Raising a lower bound with T1 and T2 operators, a few at a time: 5 electrons in 4 orbitals of the radical anion of propynal with its C3–O bond stretched to 3.05 Å

C₃H₂O⁻, the radical anion of propynal (SMILES C#CC=O, with its heavy atoms numbered from the left), with its C3–O bond stretched from 1.28 to 3.05 Å. We keep 5 electrons in 4 localized ROHF/cc-pVDZ orbitals of the doublet, and freeze the other 24. Filled in the mean field: 1 = p′(O), 2 = p(O). Half filled: 3 = p′′(O). Empty: 4 = p(C3).

Let a_p and b_p remove an up and a down electron from orbital p, and E_pq = a_p†a_q + b_p†b_q. Then H = Σ h_pq E_pq + ½ Σ (pq|rs) (E_pq E_rs − δ_qr E_ps) is defined by these rounded integrals, with h_pq = h_qp and (pq|rs) = (qp|rs) = (rs|pq). Any others are set to zero. That can drop small repulsion integrals, apart from their mean field, which we add to h. With that and the rounding, this H is only a model of the active space. Energies are in millihartree.
h11 = −2461, h22 = −2755, h33 = −2794, h44 = −854, h14 = 569, h34 = 1
(11|11) = 592, (11|22) = 599, (11|33) = 607, (11|44) = 282, (22|22) = 755, (22|33) = 691, (22|44) = 241, (33|33) = 780, (33|44) = 242, (44|44) = 531
(12|12) = 31, (13|13) = 32, (14|14) = 82, (23|23) = 38, (24|24) = 5, (34|34) = 5
(11|14) = −130, (22|14) = −151, (33|14) = −154, (44|14) = 77
(12|24) = −12, (13|34) = −12

E₀ is the lowest energy of this finite-basis H for 5 electrons with total spin 1/2. ⟨H⟩ is linear in the moments γ_pq = ⟨E_pq⟩ and Γ(pq|rs) = ⟨E_pq E_rs⟩ − δ_qr γ_ps, the spin-free one- and two-electron reduced density matrices (RDMs). As H is real, we can take the state to be real, with γ_pq = γ_qp and Γ(pq|rs) = Γ(rs|pq) = Γ(qp|sr). Minimizing ⟨H⟩ over all values of the moments that meet a chosen set of necessary conditions is a semidefinite program, and gives a lower bound (the variational 2-RDM method, or bootstrap).

Our operators are the excitations E_pq, the triplet excitations M_pq = √6 b_p†a_q, the singlet pairs S_pq = b_q a_p + b_p a_q, the triplet pairs T_pq = √6 a_q a_p, the hole pairs S† and T†, and c_p = √2 a_p and c†. The square roots only clear fractions. Averaging a state over all directions of its spin leaves γ and Γ unchanged, so we always do so, for trial states too. Then γ and Γ determine the averages of our operators' products, through ⟨a_p†a_q⟩ = γ_pq/2, ⟨a_p†b_r†b_s a_q⟩ = [2Γ(pq|rs) + Γ(ps|rq)]/6 and ⟨a_p†a_r†a_s a_q⟩ = [Γ(pq|rs) − Γ(ps|rq)]/6, and the same with a and b exchanged.

The N-representability conditions that we impose are:
- Sum rules, two for the number of electrons and one for the total spin: Σ γ_pp = 5, Σ_r Γ(pq|rr) = 4γ_pq and Σ Γ(pq|qp) = −4.
- The square O†O has ⟨O†O⟩ ≥ 0 for every real combination O of the operators in a chosen basis, so that their moment matrix ⟨A†B⟩ is positive semidefinite. It has a block for each type of operator, and the constant 1 counts as type E. Complete blocks give the P (S, T), Q (S†, T†) and G (E, M) conditions.

For a cubic operator O, the three-body terms cancel in the anticommutator {O†, O} = O†O + OO†, which we take as its square. So ⟨{O†, O}⟩ ≥ 0 is one more condition on the same moments (Erdahl). Cubic operators in the basis get blocks of their own, with entries ⟨{A†, B}⟩. The blocks Ec and Ma hold the products E_pq c_r (spin 1/2) and M_pq a_r (spin 3/2), and if complete they give the T2 condition. Sc and Ta hold S_pq c_r (spin 1/2) and T_pq a_r (spin 3/2), and give T1. Not all are independent, as S_pq c_r + S_qr c_p + S_rp c_q = 0.

This H is small enough to diagonalize, so we do that first. To make a trial state, we take the main kets of the exact lowest state, and optimize and round their amplitudes. This trial state, which we don't normalize, gives an upper bound. In its kets, pq creates the singlet pair a_p†b_q† + a_q†b_p†, pp creates a_p†b_p†, and a lone p creates a_p†.
ψ = 500|11 22 3⟩ − 50|22 44 3⟩ − 34|22 34 1⟩ + 14|14 22 3⟩
Its energy is U ≈ −7028.359, and its correlation energy, counted from its first ket, is 9.4. The orbitals hold 1.97, 2.00, 1.00 and 0.03 electrons. By the gap we mean U minus the lower bound, and by a gain or loss a rise or fall of the lower bound. We also use E₀ to judge our progress and decide when to stop.

We start with every linear and quadratic operator in the basis. The bound is then −7028.990.

At each step we look for single operators or small groups that would rule out the current minimizer, and shortlist them, mainly by cheap estimates that use ψ. We try each candidate by solving again, and keep the one that raises the bound most per operator. Those that we show or work through are picked afterwards: the winner, and a sample that favours large gains and violations. Choices are made before rounding, and ties or very near ties are broken arbitrarily. Gains, losses and computed bounds follow from the rounded gaps, so a very small gain or loss shows as zero. Moments, matrix entries, weights and other diagnostics are each rounded from unrounded values, so they can disagree in the last digits, or show as zero when small. Numbers are computed in floating point unless they are called proved. Proved bounds are rounded outwards, and the windows between them come from the printed numbers, as do percentages. By the minimizer we mean the optimal moments, taken near their analytic centre if they aren't unique.

In tables, O combines the new operators, and perhaps some already in the basis, so that its square has a negative average at the minimizer.

Steps 1 to 3, showing only what we keep:
step | gap | add | O | ⟨{O†, O}⟩ | in ψ | gain
1 | 0.631 | S44c1 | S44c1 | −0.012 | 0 | 0.065
2 | 0.566 | S12c4 | S12c4 | −0.014 | 0.014 | 0.069
3 | 0.497 | S13c4 | S13c4 | −0.0045 | 0.0031 | 0.025

The dual solution is a certificate: it writes ⟨H⟩ as the bound plus nonnegative terms, such as weighted squares. A term's slack is its value in ψ, so the slacks add up to the gap and show where the bound, or ψ, falls short. In a tight certificate, an operator's square can therefore have a large weight only if the operator nearly annihilates ψ. A certificate's split into squares isn't unique, so squares that we quote in different places can come from different splits. If a square averages to −v at the minimizer, forcing it up to zero should raise the bound by about kv²/2, where k is its stiffness. A new operator often gains more than that, since it allows other squares too. One extra solve gives the stiffness of every square: 1/k = gᵀ(∇²Φ)⁻¹g, where g is the gradient of that average with respect to the independent moments, and Φ = −μ Σ log det is the interior-point solver's barrier, summed over the blocks and scalar inequalities, at the central path's point with μ = gap/200.

Step 4. The gap is 0.472. We try 26 candidates, and show 9.
Terms with most slack, taking at most one from each block: the square of S12c4 with weight 12 has 0.17; the square of S13† + 0.14 S14† − 0.08 S34† + 0.08 S33† + … with weight 15 has 0.13.
(a) The minimizer has Γ(11|22) = 3.54 (3.93 in ψ). For A = S12c4 and B = S11c2,
⟨{A†, A}⟩ = 4 − 2γ11 − 2γ22 − 2γ44 + 2Γ(11|22) + Γ(11|44) + 2Γ(12|21) + Γ(22|44) = 0
⟨{A†, B}⟩ = 2γ14 − 2Γ(11|14) + 2Γ(12|24) = −0.17, ⟨{B†, B}⟩ = 8 − 8γ11 − 4γ22 + 4Γ(11|11) + 4Γ(11|22) = 7.06
So O = A + 0.02B has ⟨{O†, O}⟩ = −0.0040, against 0.0077 in ψ.
Adding S11c2 would give the enlarged matrix the lowest eigenvalue −0.0043, whose eigenvector's square has stiffness 3700, which suggests a gain of 0.034. It gains 0.034.
(b) The minimizer has Γ(11|22) = 3.54 (3.93 in ψ). For A = S12c4 and B = S44c2,
⟨{A†, A}⟩ = 4 − 2γ11 − 2γ22 − 2γ44 + 2Γ(11|22) + Γ(11|44) + 2Γ(12|21) + Γ(22|44) = 0
⟨{A†, B}⟩ = 2γ14 − 2Γ(12|24) − 2Γ(14|22) − 2Γ(14|44) = 0.021, ⟨{B†, B}⟩ = 8 − 4γ22 − 8γ44 + 4Γ(22|44) + 4Γ(44|44) = 0.81
So O = A − 0.03B has ⟨{O†, O}⟩ = −0.00053, against 0.013 in ψ.
Adding S44c2 would give eigenvalue −0.00056 and stiffness 11000, so we expect 0.002. It gains 0.004.
(c) The minimizer has Γ(11|22) = 3.54 (3.93 in ψ). For A = S12c4, B = S14c2, C = S44c2 and D = S11c2,
⟨{A†, A}⟩ = 4 − 2γ11 − 2γ22 − 2γ44 + 2Γ(11|22) + Γ(11|44) + 2Γ(12|21) + Γ(22|44) = 0
⟨{A†, B}⟩ = −2 + γ11 + γ22 + γ44 − Γ(11|22) − Γ(11|44) − Γ(12|21) − Γ(14|41) + Γ(24|42) = −0.0065, ⟨{B†, B}⟩ = 4 − 2γ11 − 2γ22 − 2γ44 + Γ(11|22) + 2Γ(11|44) + 2Γ(14|41) + Γ(22|44) = 0.036
⟨{A†, C}⟩ = 2γ14 − 2Γ(12|24) − 2Γ(14|22) − 2Γ(14|44) = 0.021, ⟨{B†, C}⟩ = −4γ14 + 2Γ(14|22) + 4Γ(14|44) = −0.141, ⟨{C†, C}⟩ = 8 − 4γ22 − 8γ44 + 4Γ(22|44) + 4Γ(44|44) = 0.81
⟨{A†, D}⟩ = 2γ14 − 2Γ(11|14) + 2Γ(12|24) = −0.173, ⟨{B†, D}⟩ = −4γ14 + 4Γ(11|14) + 2Γ(14|22) = 0.445, ⟨{C†, D}⟩ = 4Γ(14|14) = −0.82, ⟨{D†, D}⟩ = 8 − 8γ11 − 4γ22 + 4Γ(11|11) + 4Γ(11|22) = 7.06
So O = A − 0.9B − 0.1C + 0.07D has ⟨{O†, O}⟩ = −0.015, against 0.0071 in ψ.
Adding S11c2, S14c2 and S44c2 would give eigenvalue −0.0083 and stiffness 4100, so we expect 0.14. They gain 0.125, and separately they gain 0.034, 0.007 and 0.004.
Gains from other candidates: M11a3, M13a4 and M41a3 → 0.014; M11a4, M21a2 and M31a3 → 0.039; S11c3, S34c1 and S44c3 → 0.055; S14c2 → 0.007; S34c1 → 0.001; T13a4 → 0.000.
We keep S11c2, S14c2 and S44c2. To see why S14c2 and S11c2 go together, note that S14c2|22 34 1⟩ = −0.5 S11c2|11 22 3⟩ and S14c2|14 22 3⟩ = S11c2|11 22 3⟩. In ψ, |22 34 1⟩, |14 22 3⟩ and |11 22 3⟩ have amplitudes −34, 14 and 500, so they cancel in S14c2 − 0.062 S11c2. Its square averages to 0 in ψ, against 0.030 for S14c2 alone. The new certificate has S11c2 in the square of S14c2 − 0.21 S12c4 + 0.09 S44c2 − 0.06 S11c2, with weight 30.

Step 5. The gap is 0.347. We try 22 candidates, and show 6.
Terms with most slack: the square of S13† + 0.19 S14† − 0.07 S34† + 0.07 S33† + … with weight 17 has 0.15; the square of M14 − 0.11 M41 + 0.08 M22 − 0.08 M11 + … with weight 82 has 0.08; the square of S12c4 − 0.25 S14c2 + 0.04 S11c2 + … with weight 10 has 0.07.
Gains from some candidates: M11a3, M11a4 and M31a3 → 0.002; M11a4, M21a2 and M31a3 → 0.012; S11c3, S34c1 and S44c3 → 0.019; S14c3 → 0.003; S34c1 and S44c3 → 0.019; S44c3 → 0.011.
A larger group can help where its members can't. So when progress is slow, we may also add many of a block's operators at once, and repeatedly drop those that the certificate needs least. Of the groups along the way that are small enough for one step (never over 14) and keep over 15% of the gain that the pruning starts with, we take the one that gains most per operator. Blocks that are hardly violated or lack fewer than four operators are left out. A dash means that the operators added gain too little to be worth pruning, or that pruning left no such group.
block | lowest eigenvalue if complete | missing operators | gain from all | group left by pruning | its gain | per operator
Ec | −0.0043 | 64 | 0.096 | E11c1, E14c4, E22c1, E22c4, E24c2, E31c4, E33c1, E33c4, E34c1, E34c3, E34c4, E41c1, E41c4, E44c1 | 0.068 | 0.0049
Ma | −0.0092 | 24 | 0.016 | – | – | –
Sc | −0.011 | 18 | 0.025 | – | – | –
We keep S44c3, which takes three electrons from p′′(O) and p(C3).

Step 6. The gap is 0.336. We try 20 candidates, and show 7.
Slack in each block or other part of the certificate, leaving out any that rounds to zero: E 0.012, M 0.081, S 0.012, S† 0.144, Sc 0.087.
(a) The minimizer has Γ(12|24) = −0.04 (−0.11 in ψ; coefficient −24 in ⟨H⟩, counting every term with this moment) and Γ(33|33) = 0.72 (0.00 in ψ). For A = M11a4, B = M21a2 and C = M31a3,
⟨{A†, A}⟩ = 3γ11 − 3Γ(11|11) − Γ(11|44) − 2Γ(14|41) = 0.0130
⟨{A†, B}⟩ = −2Γ(12|24) − Γ(14|22) = −0.093, ⟨{B†, B}⟩ = 3γ22 − Γ(11|22) − 2Γ(12|21) − 3Γ(22|22) = 1.09
⟨{A†, C}⟩ = −2Γ(13|34) − Γ(14|33) = −0.152, ⟨{B†, C}⟩ = −Γ(22|33) − 2Γ(23|32) = 0, ⟨{C†, C}⟩ = 3γ33 − Γ(11|33) − 2Γ(13|31) − 3Γ(33|33) = 1.93
So O = A + 0.1B + 0.1C has ⟨{O†, O}⟩ = −0.0058, against 0.013 in ψ.
Adding M11a4, M21a2 and M31a3 would give eigenvalue −0.0068 and stiffness 1100, so we expect 0.025. They gain 0.010, though none of them helps alone.
(b) The minimizer has γ33 = 1.36 (1.00 in ψ). For A = S34c1, B = S44c3 and C = S11c3,
⟨{A†, A}⟩ = 4 − 2γ11 − 2γ33 − 2γ44 + Γ(11|33) + Γ(11|44) + 2Γ(33|44) + 2Γ(34|43) = 0.0314
⟨{A†, B}⟩ = 2γ14 + 2Γ(13|34) − 2Γ(14|44) = 0.241, ⟨{B†, B}⟩ = 8 − 4γ33 − 8γ44 + 4Γ(33|44) + 4Γ(44|44) = 2.57
⟨{A†, C}⟩ = 2γ14 − 2Γ(11|14) − 2Γ(13|34) − 2Γ(14|33) = −0.357, ⟨{B†, C}⟩ = 4Γ(14|14) = −0.82, ⟨{C†, C}⟩ = 8 − 8γ11 − 4γ33 + 4Γ(11|11) + 4Γ(11|33) = 5.31
So O = A − 0.08B + 0.06C has ⟨{O†, O}⟩ = −0.0066, against 0.00083 in ψ.
Adding S11c3 and S34c1 would give eigenvalue −0.0088 and stiffness 290, so we expect 0.011. They gain 0.008, and separately they gain 0.005 and 0.008.
Gains from other candidates: E31c1, E34c1 and E34c4 → 0.000; S11c3 → 0.005; S11c4 → 0.001; S14c3 → 0.008; S34c1 → 0.008.
We keep S14c3, which takes three electrons from p′(O), p′′(O) and p(C3). Since S14c3 takes an electron from the nearly empty p(C3), and its adjoint puts an electron into the nearly full p′(O), both nearly annihilate ψ, and its square averages to only 0.030 there. The new certificate has S14c3 in the square of S13c4 + 0.14 S14c3 + 0.04 S44c1 + 0.03 S44c3, with weight 5.6, and its cross terms with S14c3 supply 1.5 of the coefficient 5 of Γ(34|43) in ⟨H⟩.

Step 7. The gap is 0.328. We try 17 candidates, and show 4.
Gains from some candidates: M11a4, M21a2 and M31a3 → 0.002; S11c3 → 0.000; S11c4 → 0.002; S33c1 → 0.001.
We again try pruning whole blocks.
block | lowest eigenvalue if complete | missing operators | gain from all | group left by pruning | its gain | per operator
Ec | −0.0020 | 64 | 0.079 | E11c1, E14c4, E22c1, E22c4, E24c2, E31c4, E33c1, E33c4, E34c1, E34c3, E34c4, E41c1, E41c4, E44c1 | 0.049 | 0.0035
Ma | −0.0029 | 24 | 0.004 | – | – | –
Sc | −0.00057 | 16 | 0.006 | – | – | –
We keep E11c1, E14c4, E22c1, E22c4, E24c2, E31c4, E33c1, E33c4, E34c1, E34c3, E34c4, E41c1, E41c4 and E44c1.

Step 8. The gap is 0.279. We try 30 candidates, and show 8.
The minimizer has Γ(33|44) = 0.055 (0.034 in ψ). For A = M43a4 and B = M41a3,
⟨{A†, A}⟩ = 3γ44 − Γ(33|44) − 2Γ(34|43) − 3Γ(44|44) = 0.0083
⟨{A†, B}⟩ = Γ(13|34) − Γ(14|33) + 3Γ(14|44) = −0.202, ⟨{B†, B}⟩ = 3γ44 + Γ(11|33) − 2Γ(11|44) − Γ(13|31) − Γ(14|41) − 2Γ(33|44) − Γ(34|43) = 3.70
So O = A + 0.05B has ⟨{O†, O}⟩ = −0.0027, against 0.0030 in ψ.
Adding M41a3 and M43a4 would give eigenvalue −0.0027 and stiffness 880, so we expect 0.003. They gain 0.005, though neither helps alone.
Other candidates:
add | lowest eigenvector of the enlarged matrix | eigenvalue −v | eigenvector's square in ψ | k | kv²/2 | gain
E14c1 | 0.8 E44c1 + 0.4 E11c1 + 0.3 E41c4 + 0.1 E14c1 + … | −0.00015 | 0.00024 | 510000 | 0.006 | 0.008
E14c1, E21c2 | 0.8 E44c1 + 0.5 E11c1 + 0.3 E41c4 − 0.2 E33c1 + … | −0.00025 | 0.00021 | 550000 | 0.017 | 0.014
E14c1, E21c2, E31c3 | 0.8 E44c1 + 0.5 E11c1 + 0.3 E41c4 − 0.2 E33c1 + … | −0.00033 | 0.00020 | 410000 | 0.022 | 0.017
E21c2 | 0.8 E44c1 + 0.5 E11c1 + 0.3 E41c4 − 0.018 E21c2 + … | −0.00012 | 0.00027 | 1000000 | 0.007 | 0.007
E21c2, E31c3 | 0.8 E44c1 + 0.5 E11c1 + 0.3 E41c4 − 0.2 E33c1 + … | −0.00021 | 0.00022 | 720000 | 0.016 | 0.011
S11c3 | 0.7 S13c4 − 0.7 S14c3 + 0.05 S11c3 + … | −0.0052 | 0.0032 | 2800 | 0.038 | 0.028
T13a4 | T13a4 | −0.0016 | 0 | 2100 | 0.003 | 0.004
We keep S11c3, which takes three electrons from p′(O) and p′′(O). Note that S14c3|22 34 1⟩ = −0.5 S11c3|11 22 3⟩ and S14c3|14 22 3⟩ = S11c3|11 22 3⟩. In ψ, |22 34 1⟩, |14 22 3⟩ and |11 22 3⟩ have amplitudes −34, 14 and 500, so they cancel in S14c3 − 0.062 S11c3. Its square averages to 0.012 in ψ, against 0.030 for S14c3 alone. The new certificate has S11c3 in the square of S14c3 − 0.61 S13c4 − 0.1 S44c1 − 0.08 S11c3 + …, with weight 5.3.

Step 9. The gap is 0.251. We try 34 candidates, and show 8.
The minimizer has Γ(11|22) = 3.38 (3.93 in ψ). For A = S12c4, B = S14c2, C = S24c3 and D = S11c2,
⟨{A†, A}⟩ = 4 − 2γ11 − 2γ22 − 2γ44 + 2Γ(11|22) + Γ(11|44) + 2Γ(12|21) + Γ(22|44) = 0.002916
⟨{A†, B}⟩ = −2 + γ11 + γ22 + γ44 − Γ(11|22) − Γ(11|44) − Γ(12|21) − Γ(14|41) + Γ(24|42) = −0.00755, ⟨{B†, B}⟩ = 4 − 2γ11 − 2γ22 − 2γ44 + Γ(11|22) + 2Γ(11|44) + 2Γ(14|41) + Γ(22|44) = 0.0369
⟨{A†, C}⟩ = γ13 − Γ(12|23) − Γ(13|22) + Γ(14|43) = −0.00176, ⟨{B†, C}⟩ = γ13 + Γ(12|23) − Γ(13|44) − Γ(14|43) = 0.0016, ⟨{C†, C}⟩ = 4 − 2γ22 − 2γ33 − 2γ44 + Γ(22|33) + 2Γ(22|44) + 2Γ(24|42) + Γ(33|44) = 0.048
⟨{A†, D}⟩ = 2γ14 − 2Γ(11|14) + 2Γ(12|24) = −0.13775, ⟨{B†, D}⟩ = −4γ14 + 4Γ(11|14) + 2Γ(14|22) = 0.4188, ⟨{C†, D}⟩ = −2Γ(13|14) = 0.004, ⟨{D†, D}⟩ = 8 − 8γ11 − 4γ22 + 4Γ(11|11) + 4Γ(11|22) = 6.728
So O = A − 0.1B + 0.04C + 0.027D has ⟨{O†, O}⟩ = −0.000068, against 0.0076 in ψ.
Adding S24c3 would give eigenvalue −0.000068 and stiffness 23000, so we expect less than 0.001. It gains 0.000.
Other candidates:
add | eigenvector | −v | in ψ | k | kv²/2 | gain
E14c1 | 0.8 E44c1 + 0.5 E11c1 + 0.3 E41c4 + 0.1 E14c1 + … | −0.00025 | 0.00032 | 650000 | 0.020 | 0.016
E14c1, E21c2, E31c3 | 0.8 E44c1 + 0.5 E11c1 + 0.3 E41c4 − 0.2 E33c1 + … | −0.00042 | 0.00026 | 620000 | 0.055 | 0.029
E43c1 | 0.8 E44c1 + 0.5 E11c1 + 0.3 E41c4 + 0.006 E43c1 + … | −0.00010 | 0.00039 | 420000 | 0.002 | 0.004
S13c2 | 0.9 S14c2 − 0.4 S12c4 + 0.09 S44c2 + 0.007 S13c2 + … | −0.00010 | 0.0016 | 76000 | <0.001 | 0.001
S13c2, S34c2 | 0.9 S14c2 − 0.3 S12c4 + 0.09 S44c2 − 0.05 S11c2 + … | −0.00017 | 0.0011 | 52000 | 0.001 | 0.001
S23c4 | S12c4 + 0.1 S14c2 − 0.03 S23c4 + … | −0.000037 | 0.0075 | 15000 | <0.001 | 0.000
T13a4 | T13a4 | −0.00077 | 0 | 1900 | 0.001 | 0.000
We keep E14c1, which takes two electrons from p′(O) and p(C3) and puts one into p′(O).

Step 10. The gap is 0.235. We try 34 candidates, and show 9.
Slack by part: E 0.003, M 0.065, S 0.017, S† 0.058, Ec 0.023, Sc 0.069.
Terms with most slack: the square of M14 − 0.11 M41 − 0.08 M11 + 0.08 M22 + … with weight 74 has 0.07; the square of S13† + 0.21 S33† − 0.08 S34† + 0.05 S11† + … with weight 5.9 has 0.05.
add | eigenvector | −v | in ψ | k | kv²/2 | gain
E21c2 | 0.8 E44c1 + 0.4 E11c1 + 0.3 E41c4 − 0.015 E21c2 + … | −0.000095 | 0.00031 | 2800000 | 0.013 | 0.007
E21c2, E31c3 | 0.8 E44c1 + 0.4 E11c1 + 0.3 E41c4 − 0.2 E33c1 + … | −0.00017 | 0.00026 | 2400000 | 0.035 | 0.013
E21c2, E31c3, E43c1 | 0.8 E44c1 + 0.4 E11c1 + 0.3 E41c4 − 0.2 E33c1 + … | −0.00026 | 0.00035 | 450000 | 0.015 | 0.017
E21c2, E43c1 | 0.8 E44c1 + 0.4 E11c1 + 0.3 E41c4 − 0.2 E33c1 + … | −0.00018 | 0.00040 | 500000 | 0.008 | 0.011
S12c3 | S12c4 − 0.3 S14c2 + 0.03 S11c2 + 0.008 S12c3 + … | −0.00014 | 0.0073 | 19000 | <0.001 | 0.001
S13c2 | 0.9 S14c2 − 0.4 S12c4 + 0.09 S44c2 + 0.007 S13c2 + … | −0.00011 | 0.0017 | 88000 | 0.001 | 0.001
S23c4 | S12c4 + 0.1 S14c2 − 0.03 S23c4 + … | −0.000036 | 0.0077 | 10000 | <0.001 | 0.000
S33c4 | 0.8 S14c3 − 0.5 S13c4 − 0.07 S11c3 + 0.023 S33c4 + … | −0.000042 | 0.0034 | 44000 | <0.001 | 0.000
T13a4 | T13a4 | −0.00029 | 0 | 1700 | <0.001 | 0.000
We keep E21c2, which takes two electrons from p′(O) and p(O) and puts one into p(O).

Step 11. The gap is 0.228. We try 35 candidates, and show 9.
add | eigenvector | −v | in ψ | k | kv²/2 | gain
E31c3 | 0.8 E44c1 + 0.4 E11c1 + 0.3 E41c4 − 0.009 E31c3 + … | −0.000074 | 0.00024 | 3000000 | 0.008 | 0.006
E31c3, E43c1 | 0.8 E44c1 + 0.4 E11c1 + 0.3 E41c4 − 0.2 E33c1 + … | −0.00017 | 0.00034 | 460000 | 0.007 | 0.010
E43c1 | 0.8 E44c1 + 0.4 E11c1 + 0.3 E41c4 + 0.006 E43c1 + … | −0.000088 | 0.00039 | 540000 | 0.002 | 0.004
S12c3 | S12c4 − 0.3 S14c2 + 0.03 S11c2 + 0.009 S12c3 + … | −0.00014 | 0.0073 | 13000 | <0.001 | 0.001
S13c2 | 0.9 S14c2 − 0.4 S12c4 + 0.09 S44c2 + 0.007 S13c2 + … | −0.00011 | 0.0016 | 86000 | 0.001 | 0.001
S13c2, S34c2 | 0.9 S14c2 − 0.3 S12c4 + 0.09 S44c2 − 0.05 S11c2 + … | −0.00017 | 0.0012 | 55000 | 0.001 | 0.002
S23c1 | 0.8 S12c4 + 0.6 S14c2 + 0.07 S44c2 − 0.007 S23c1 + … | −0.000086 | 0.0045 | 6800 | <0.001 | 0.000
S24c3 | S12c4 − 0.2 S14c2 + 0.04 S24c3 + 0.03 S11c2 + … | −0.000073 | 0.0074 | 12000 | <0.001 | 0.000
T13a4 | T13a4 | −0.00044 | 0 | 1600 | <0.001 | 0.000
We keep E31c3, which takes two electrons from p′(O) and p′′(O) and puts one into p′′(O).

Step 12. The gap is 0.222. We try 31 candidates, and show 5.
Gains from some candidates: E12c2 and E31c1 → 0.003; E12c2, E31c1 and E43c1 → 0.008; E43c1 → 0.004; S13c2 → 0.001; T13a4 → 0.000.
We again try pruning whole blocks.
block | lowest eigenvalue if complete | missing operators | gain from all | group left by pruning | its gain | per operator
Ec | −0.00031 | 47 | 0.011 | E12c2, E43c1 | 0.006 | 0.0030
Sc | −0.00033 | 15 | 0.002 | – | – | –
Ta | −0.00040 | 4 | 0.000 | – | – | –
We keep E43c1, which takes two electrons from p′(O) and p′′(O) and puts one into p(C3).

At steps 10 and 11 we also tried adding many operators at once and pruning them, but got no better small group. With 27 operators added, the bound is −7028.577 and the gap is 0.218. We stop here, after trying two more steps and undoing them, because they gain little per operator. The first one's best candidate, E12c2, would gain only 0.002. Adding many operators at once and pruning them gives no better small group.

To judge what completing one block would gain, we can add up kv²/2 over the negative eigenvectors that it would have at the last minimizer:
block | lowest eigenvalue | Σ kv²/2 | gain
Ec | −0.00018 | 0.002 | 0.007
Ma | 0.0018 | 0 | 0.000
Sc | −0.00013 | <0.001 | 0.001
Ta | −0.00050 | <0.001 | 0.000
Completing every cubic block would leave a gap of 0.210.

The sum-of-squares certificate for the conditions that we chose, rounded to rational numbers and verified in exact arithmetic, proves E₀ ≥ −7028.578. These are some of its main squares:
weight | operator | slack
124 | S44 + 0.85 S14 + 0.05 S11 + … | 0.017
71 | M14 − 0.11 M41 − 0.08 M11 + 0.08 M22 + … | 0.061
10 | E14 + 0.35 E44 + 0.19 E11 − 0.37 + … | 0.006
55 | E44c1 + 0.5 E11c1 + 0.44 E41c4 − 0.2 E33c1 + … | 0.021
6.3 | S14c3 − 0.63 S13c4 − 0.08 S11c3 − 0.05 S44c1 + … | 0.029
5.6 | S14c2 − 0.74 S12c4 + 0.09 S44c2 − 0.07 S11c2 | 0.026
Since S14c2 takes an electron from the nearly empty p(C3), and its adjoint puts an electron into the nearly full p(O), both nearly annihilate ψ, and its square averages to only 0.030 there.

With the trial state, we have proved −7028.578 ≤ E₀ ≤ −7028.359, a window of 0.219, or 2.3% of ψ's correlation energy. Our earlier diagonalization gave E₀ ≈ −7028.373, so the lower bound is off by 0.205 and the upper by 0.014.